Chiral Rabi model with a Stark term and a Kerr term: which of two sectors lies lower

A doublet (σz = ±1, σ₊ = σ₋† = |↑⟩⟨↓|) couples to untruncated oscillators a and b. In units of a's quantum,
H = a†a + 1.25b†b + 1.5σz + 0.5σz a†a + 0.5a†²a² + 0.2(aσ₊ + a†σ₋) + 0.2(b†σ₊ + bσ₋).
E₁ is the lowest energy among the states that H connects to |0,1,↓⟩ (no quanta in a, one in b), and E₂ the same for |1,0,↑⟩. Enclose E₂ − E₁.

Bounds are rounded outwards (lower ones down, upper ones up), and pivots are rounded down. Gaps come from the printed numbers.

First sector. aσ₊ annihilates |0,1,↓⟩, and b†σ₊ and a†σ₋ alternately generate |0,1,↓⟩, |0,2,↑⟩, |1,2,↓⟩, |1,3,↑⟩, |2,3,↓⟩, …. In this chain d(n) = ⟨n|H|n⟩ and β(n) = ⟨n−1|H|n⟩², counting sites from 0.
|j,j+1,↓⟩: d(2j) = j + 1.25(j+1) − 1.5 − 0.5j + 0.5j(j−1) = 0.5j² + 1.25j − 0.25, β(2j) = 0.04j.
|j,j+2,↑⟩: d(2j+1) = j + 1.25(j+2) + 1.5 + 0.5j + 0.5j(j−1) = 0.5j² + 2.25j + 4, β(2j+1) = 0.04(j+2).
Thus d = −0.25, 4, 1.5, 6.75, 4.25, 10.5, 8, 15.25, … and β = 0, 0.08, 0.04, 0.12, 0.08, 0.16, 0.12, 0.2, ….

Second sector. bσ₋ annihilates |1,0,↑⟩, and a†σ₋ and b†σ₊ alternately generate |1,0,↑⟩, |2,0,↓⟩, |2,1,↑⟩, |3,1,↓⟩, |3,2,↑⟩, ….
|j+1,j,↑⟩: d(2j) = (j+1) + 1.25j + 1.5 + 0.5(j+1) + 0.5j(j+1) = 0.5j² + 3.25j + 3, β(2j) = 0.04j.
|j+2,j,↓⟩: d(2j+1) = (j+2) + 1.25j − 1.5 − 0.5(j+2) + 0.5(j+2)(j+1) = 0.5j² + 3.25j + 0.5, β(2j+1) = 0.04(j+2).
Thus d = 3, 0.5, 6.75, 4.25, 11.5, 9, 17.25, 14.75, … and β = 0, 0.08, 0.04, 0.12, 0.08, 0.16, 0.12, 0.2, ….

In the first sector, ψ = (20, −1) has Σψ² = 401 and Σdψ² = −100 + 4 = −96, and the links subtract 2(20√0.08) ≥ 11.31, so ⟨H⟩ ≤ (−96 − 11.31)/401 ≤ −0.267. For any weight q > 0, a link can lower the energy by at most qψ(n)² + (β/q)ψ(n−1)², by a completed square. So H ≥ diag R, with R(n) = d(n) − q(n) − β(n+1)/q(n+1) and q(0) = 0. In the second sector, q(2j) = 5j and q(2j+1) = 1.25(j+2) give
R(2j) = 0.5j² + 3.25j + 3 − 5j − 0.032 = 0.5j² − 1.75j + 2.968,
R(2j+1) = 0.5j² + 3.25j + 0.5 − 1.25(j+2) − 0.008 = 0.5j² + 2j − 2.008.
Beyond site 3, R(n) ≥ R(4) = 1.468 ≥ x = 0.461, so there the pivots of H − x, eliminated inwards by p(n) = d(n) − x − β(n+1)/p(n+1), are at least q(n). From q(4) = 10, rounding down:
p(3): 3.789 − 0.08/10 → 3.781
p(2): 6.289 − 0.12/3.781 → 6.257
p(1): 0.039 − 0.04/6.257 → 0.032
p(0): 2.539 − 0.08/0.032 → 0.039
All are positive, so E₂ ≥ 0.461 > −0.267 ≥ E₁.

Conversely, for E₂, ψ = (6, −50, 2) has Σψ² = 2540 and Σdψ² = 108 + 1250 + 27 = 1385, and the links subtract 2(300√0.08 + 100√0.04) ≥ 209.7, so ⟨H⟩ ≤ (1385 − 209.7)/2540 ≤ 0.463. For E₁, q(2j) = 1.6j and q(2j+1) = 1.6(j+2) give
R(2j) = 0.5j² + 1.25j − 0.25 − 1.6j − 0.025 = 0.5j² − 0.35j − 0.275,
R(2j+1) = 0.5j² + 2.25j + 4 − 1.6(j+2) − 0.025 = 0.5j² + 0.65j + 0.775.
Beyond site 3, R(n) ≥ R(4) = 1.025 ≥ x = −0.27, and from q(4) = 3.2:
p(3): 7.02 − 0.08/3.2 → 6.995
p(2): 1.77 − 0.12/6.995 → 1.752
p(1): 4.27 − 0.04/1.752 → 4.247
p(0): 0.02 − 0.08/4.247 → 0.001
Hence 0.728 ≤ E₂ − E₁ ≤ 0.463 + 0.27 = 0.733.

With more digits, and the two gaps' sum relative to the splitting of about 0.731:
last site kept | E₁ | E₂ | both gaps/splitting | decided | time
1 | [−0.26886, −0.26874] | [0.4604, 0.4684] | 0.011 | yes | 7 ms
2 | [−0.2688417, −0.2688402] | [0.462084, 0.462117] | 4.7e-5 | yes | 5 ms
3 | [−0.2688412355, −0.2688412319] | [0.462084380, 0.462084448] | 9.8e-8 | yes | 7 ms
So 0.730925611 ≤ E₂ − E₁ ≤ 0.730925684 from the last row, against 0.75 without the coupling. The last row's upper states have ⟨a†a⟩ ≈ 5.77e-5, ⟨b†b⟩ ≈ 1.00 and ⟨σz⟩ ≈ −0.991, against ⟨a†a⟩ ≈ 1.99, ⟨b†b⟩ ≈ 0.00102 and ⟨σz⟩ ≈ −0.973 (uncertified).

With the couplings scaled by λ:
λ | E₂ − E₁
0.25 | [0.748, 0.749]
0.5 | [0.745, 0.746]
0.75 | [0.739, 0.740]
1 | [0.730, 0.731]
1.25 | [0.720, 0.721]
1.5 | [0.708, 0.709]
2 | [0.679, 0.680]